A ladder of bounds on the lowest ¹Σ⁺, ³Σ⁺ and ³Π levels of LiHe₂H⁶⁺ (line with spacings R, 2R and R, R = 1.25 bohr)

Two electrons move in the continuum around fixed nuclei: Li, He(1), He(2) and H lie on a line in that order, with spacings R, 2R and R, where R = 1.25. In atomic units Ĥ = h₁ + h₂ + 1/r₁₂, with h = −∇²/2 − 3/r_Li − 2/r_He(1) − 2/r_He(2) − 1/r_H. Energies omit the nuclear repulsion, 2/1.25 + 6/1.25 + 4/2.5 + 2/3.75 + 6/3.75 + 3/5 ≈ 10.733. The point group is C∞v, of whose rotations about the z axis only multiples of 45° are used to sort the states. In each of the sectors ¹Σ⁺ (totally symmetric), ³Σ⁺ and ³Π (transforming like x), the levels are E₀ ≤ E₁ ≤ …, with each multiplet counted once. Enclose E₀.

Bounds are rounded outwards (lower ones and ρ down, upper ones up). Percentage gaps come from the printed numbers.

The simplest bound unites the centres. With the hydrogen-like g_A = −∇²/2 − 8/r_A, h = (3/8)g_Li + (1/4)g_He(1) + (1/4)g_He(2) + (1/8)g_H, so dropping the repulsion and filling each g's shells gives at least −64 for singlets (1s²) and −40 for triplets (1s 2s). The states of h below −1.78 are counted by the eigenvalues above 1 of its Birman–Schwinger kernel. Expanding that in 1540 Sturmians, with a bound on the rest, shows that eigenvalue number 19 is at most 0.982, so there are only 18: 8×σ + 4×π + δ. Gaussian orbitals |i⟩ approximate those, and 4×σ + 2×π more allow for correlation. Bounds on their residuals prove h ≥ Σ eᵢ|i⟩⟨i| − 1.78(1 − P), where P projects on all 26. These are the main ones used below, with their radius about the centre of charge, their mean inverse distance from each kind of centre (which shows where they sit) and their e:

orbital | √⟨r²⟩ | ⟨1/r_Li⟩ | ⟨1/r_He(1)⟩ | ⟨1/r_He(2)⟩ | ⟨1/r_H⟩ | e
1σ | 1.84 | 2.82 | 0.96 | 0.28 | 0.21 | −6.943
2σ | 1.17 | 1.09 | 2.06 | 0.40 | 0.26 | −5.056
3σ | 2.06 | 0.28 | 0.42 | 2.01 | 0.82 | −4.396
1π | 1.89 | 0.82 | 0.80 | 0.32 | 0.23 | −3.244
4σ | 2.1 | 0.49 | 0.69 | 0.63 | 0.59 | −2.948
5σ | 2.6 | 0.74 | 0.54 | 0.36 | 0.36 | −2.691
2π | 2.2 | 0.44 | 0.49 | 0.57 | 0.40 | −2.533
3π | 2.6 | 0.47 | 0.50 | 0.50 | 0.42 | −2.128
4π | 3.2 | 0.43 | 0.45 | 0.29 | 0.23 | −1.837

¹Σ⁺ has 12·13/2 (σ⊗σ) + 6·7/2 (π⊗π) + 1·2/2 (δ⊗δ) = 100 configurations. ³Σ⁺ has 12·11/2 (σ⊗σ) + 6·5/2 (π⊗π) = 81 configurations. ³Π has 12·6 (σ⊗π) + 6·1 (π⊗δ) = 78 configurations. Without repulsion a configuration has its bare energy, the sum of its e. A state with an electron outside P is only known to lie above −6.943 − 1.78 = −8.723, a ceiling on every bound from these orbitals. Bazley's projection restores part of the repulsion: by Cauchy–Schwarz, 1/r₁₂ is at least the operator that is (Q r₁₂ Q)⁻¹ on a set Q of configurations and 0 elsewhere, so that replacement lowers every level.

Alone in Q, a configuration is lifted by 1/⟨r₁₂⟩, which is less than its true ⟨1/r₁₂⟩, while the others stay at their bare energies. The lowest few are:

sector | configuration | bare | ⟨r₁₂⟩ | bare + 1/⟨r₁₂⟩ | ⟨1/r₁₂⟩
¹Σ⁺ | (1σ)² | −6.943 − 6.943 = −13.886 | 0.7897 | −12.62 | 1.75
¹Σ⁺ | 1σ 2σ | −6.943 − 5.056 = −11.999 | 1.226 | −11.18 | 1.16
¹Σ⁺ | 1σ 3σ | −6.943 − 4.396 = −11.339 | 3.679 | −11.07 | 0.293
¹Σ⁺ | (2σ)² | −5.056 − 5.056 = −10.112 | 1.118 | −9.22 | 1.27
³Σ⁺ | 1σ 2σ | −6.943 − 5.056 = −11.999 | 1.466 | −11.32 | 0.775
³Σ⁺ | 1σ 3σ | −6.943 − 4.396 = −11.339 | 3.682 | −11.07 | 0.287
³Σ⁺ | 1σ 4σ | −6.943 − 2.948 = −9.891 | 2.805 | −9.53 | 0.468
³Σ⁺ | 1σ 5σ | −6.943 − 2.691 = −9.634 | 2.239 | −9.19 | 0.573
³Π | 1σ 1π | −6.943 − 3.244 = −10.187 | 1.594 | −9.56 | 0.745
³Π | 1σ 2π | −6.943 − 2.533 = −9.476 | 2.990 | −9.14 | 0.420
³Π | 1σ 3π | −6.943 − 2.128 = −9.071 | 3.038 | −8.74 | 0.450
³Π | 1σ 4π | −6.943 − 1.837 = −8.780 | 2.968 | −8.44 | 0.414

With Q made of all configurations of the lowest orbitals (17 s in all), each sector's first two levels are bounded as follows:

orbitals | size of Q in ¹Σ⁺ | E₀ ≥ | E₁ ≥ | size of Q in ³Σ⁺ | E₀ ≥ | E₁ ≥ | size of Q in ³Π | E₀ ≥ | E₁ ≥
1 | 1 | −12.620 | −11.999 | 0 | −11.999 | −11.339 | 0 | −10.187 | −9.476
2 | 3 | −12.583 | −11.339 | 1 | −11.339 | −11.318 | 0 | −10.187 | −9.476
3 | 6 | −12.582 | −11.135 | 3 | −11.318 | −11.057 | 0 | −10.187 | −9.476
5 | 7 | −12.577 | −11.135 | 3 | −11.318 | −11.057 | 3 | −9.560 | −9.476
7 | 16 | −12.553 | −11.129 | 10 | −11.305 | −11.049 | 5 | −9.555 | −9.476
11 | 31 | −12.542 | −11.122 | 22 | −11.296 | −11.048 | 14 | −9.549 | −9.116
18 | 47 | −12.538 | −11.120 | 34 | −11.293 | −11.048 | 36 | −9.535 | −9.110
22 | 71 | −12.473 | −11.111 | 55 | −11.284 | −11.046 | 55 | −9.525 | −9.103
26 | 100 | −12.444 | −11.101 | 81 | −11.269 | −11.044 | 78 | −9.513 | −9.100

For a normalized ψ of K symmetrized correlated Gaussians, λ = ⟨Ĥ⟩ is an upper bound and r = (Ĥ − λ)ψ is the residual. If λ < ρ ≤ E₁, then (Ĥ − E₀)(Ĥ − ρ) ≥ 0, which gives Temple's E₀ ≥ λ − ‖r‖²/(ρ − λ). Even with half its kinetic energy, h is certified to stay above −14.1. So with T the electrons' kinetic energy and any s > 0, Ĥ + c ≥ (T + s)/2 for c = 28.2 + s/2. Dividing the product by Ĥ + c discounts the residual's short wavelengths, and gives the weighted bound E₀ ≥ λ − μ(ρ + c)/(ρ − λ) for a certified μ ≥ 2⟨r|(T + s)⁻¹|r⟩. Both norms are rounded up far enough to cover the rounding of λ.

¹Σ⁺ has ρ = −11.101, s = 5 and c = 30.7:

K | λ | ‖r‖² | μ | Temple's bound | weighted bound | seconds
4 | −12.162 | 26.4 | 0.268 | −37.1 | −17.113 | 0.08
8 | −12.278 | 18.2 | 0.109 | −27.8 | −14.094 | 0.2
16 | −12.318 | 9.51 | 0.0201 | −20.14 | −12.642 | 0.4
32 | −12.3263 | 4.34 | 0.00326 | −15.87 | −12.3785 | 0.8
64 | −12.32756 | 1.71 | 0.000349 | −13.73 | −12.33314 | 2.5
128 | −12.327697 | 0.626 | 2.75×10⁻⁵ | −12.839 | −12.328137 | 7.6
256 | −12.3277060 | 0.347 | 2.74×10⁻⁶ | −12.611 | −12.3277498 | 29

In the last row ρ − λ = 1.2267060, so the weighted bound subtracts 2.74×10⁻⁶·19.599/1.2267060 ≤ 0.0000438.

³Σ⁺ has ρ = −11.044, s = 5 and c = 30.7:

K | λ | ‖r‖² | μ | Temple's bound | weighted bound | seconds
4 | −11.104 | 22.4 | 0.202 | −384.5 | −77.280 | 0.08
8 | −11.192 | 15.0 | 0.0690 | −112.6 | −20.356 | 0.2
16 | −11.225 | 9.19 | 0.0312 | −62.0 | −14.614 | 0.4
32 | −11.244 | 6.68 | 0.0103 | −44.7 | −12.257 | 1.0
64 | −11.249 | 2.94 | 0.00161 | −25.6 | −11.404 | 2.5
128 | −11.2497 | 1.36 | 0.000165 | −17.87 | −11.2655 | 7.4
256 | −11.24976 | 0.475 | 1.40×10⁻⁵ | −13.56 | −11.25110 | 30

In the last row ρ − λ = 0.20576, so the weighted bound subtracts 1.40×10⁻⁵·19.656/0.20576 ≤ 0.00134.

³Π has ρ = −9.1, s = 10 and c = 33.2 (its Gaussians also reach ³Φ, which Bazley's bound puts above −8.723):

K | λ | ‖r‖² | μ | Temple's bound | weighted bound | seconds
4 | −9.371 | 15.9 | 0.117 | −68.1 | −19.776 | 0.1
8 | −9.449 | 10.9 | 0.0482 | −40.7 | −12.778 | 0.3
16 | −9.483 | 6.20 | 0.0163 | −25.7 | −10.509 | 0.5
32 | −9.493 | 3.77 | 0.00425 | −19.09 | −9.754 | 1.4
64 | −9.4953 | 1.56 | 0.000748 | −13.45 | −9.5410 | 4.3
128 | −9.49568 | 1.09 | 0.000161 | −12.26 | −9.50549 | 14
256 | −9.49573 | 0.547 | 4.30×10⁻⁵ | −10.88 | −9.49835 | 51

In the last row ρ − λ = 0.39573, so the weighted bound subtracts 4.30×10⁻⁵·24.1/0.39573 ≤ 0.00262.

Here are the lower bounds together. In brackets is each one's gap to the best upper bound, relative to the ionization energy (the ion's ground energy, from a separate trial function, less this level's upper bound: −6.939 + 12.327 = 5.388 for ¹Σ⁺, −6.939 + 11.249 = 4.310 for ³Σ⁺, −6.939 + 9.495 = 2.556 for ³Π).

method | ¹Σ⁺ | ³Σ⁺ | ³Π
united centres | −64 (959%) | −40 (667%) | −40 (1193%)
bare | −13.886 (29%) | −11.999 (17%) | −10.187 (27%)
Bazley, one configuration | −12.620 (5.4%) | −11.339 (2.1%) | −9.560 (2.5%)
Bazley, 26 orbitals | −12.444 (2.2%) | −11.269 (0.45%) | −9.513 (0.68%)
Temple | −12.611 (5.3%) | −13.56 (54%) | −10.88 (54%)
weighted | −12.3277498 (0.00081%) | −11.25110 (0.031%) | −9.49835 (0.10%)
E₀ ∈ | [−12.3277498, −12.3277060] | [−11.25110, −11.24976] | [−9.49835, −9.49573]

³Σ⁺ − ¹Σ⁺ is in [1.0766060, 1.0779898], and the first row whose bound on ³Σ⁺ proves that order is "bare". ³Π − ¹Σ⁺ is in [2.8293560, 2.8320198], and the first row whose bound on ³Π proves that order is "bare". Adding at least 10.733 for the centres puts ¹Σ⁺ above −1.595, at least 5.627 above separated ground-state Li⁺ + He²⁺ + He²⁺ + H⁺ (at most −(3 − 5/16)² ≤ −7.222, by a screened 1s² trial function). Adding at least 10.733 for the centres puts ³Σ⁺ above −0.519, at least 5.981 above separated ground-state Li²⁺ + He⁺ + He²⁺ + H⁺ (−9/2 − 2 = −6.5). The lowest triplet is ³Σ⁺, as the same methods give ³Π ≥ −9.49835 and at least −8.723 in every other sector. The last trial functions have these means, which are not bounds (Σ runs over the electrons, and equivalent centres are averaged):

state | kinetic energy | r₁₂ | 1/r₁₂ | Σ1/r_Li | Σ1/r_He(1) | Σ1/r_He(2) | Σ1/r_H
¹Σ⁺ | 6.767 | 0.997 | 1.354 | 4.806 | 2.217 | 0.585 | 0.427
³Σ⁺ | 7.113 | 1.76 | 0.685 | 3.764 | 2.778 | 0.839 | 0.524
³Π | 5.418 | 1.94 | 0.620 | 3.469 | 1.694 | 0.639 | 0.461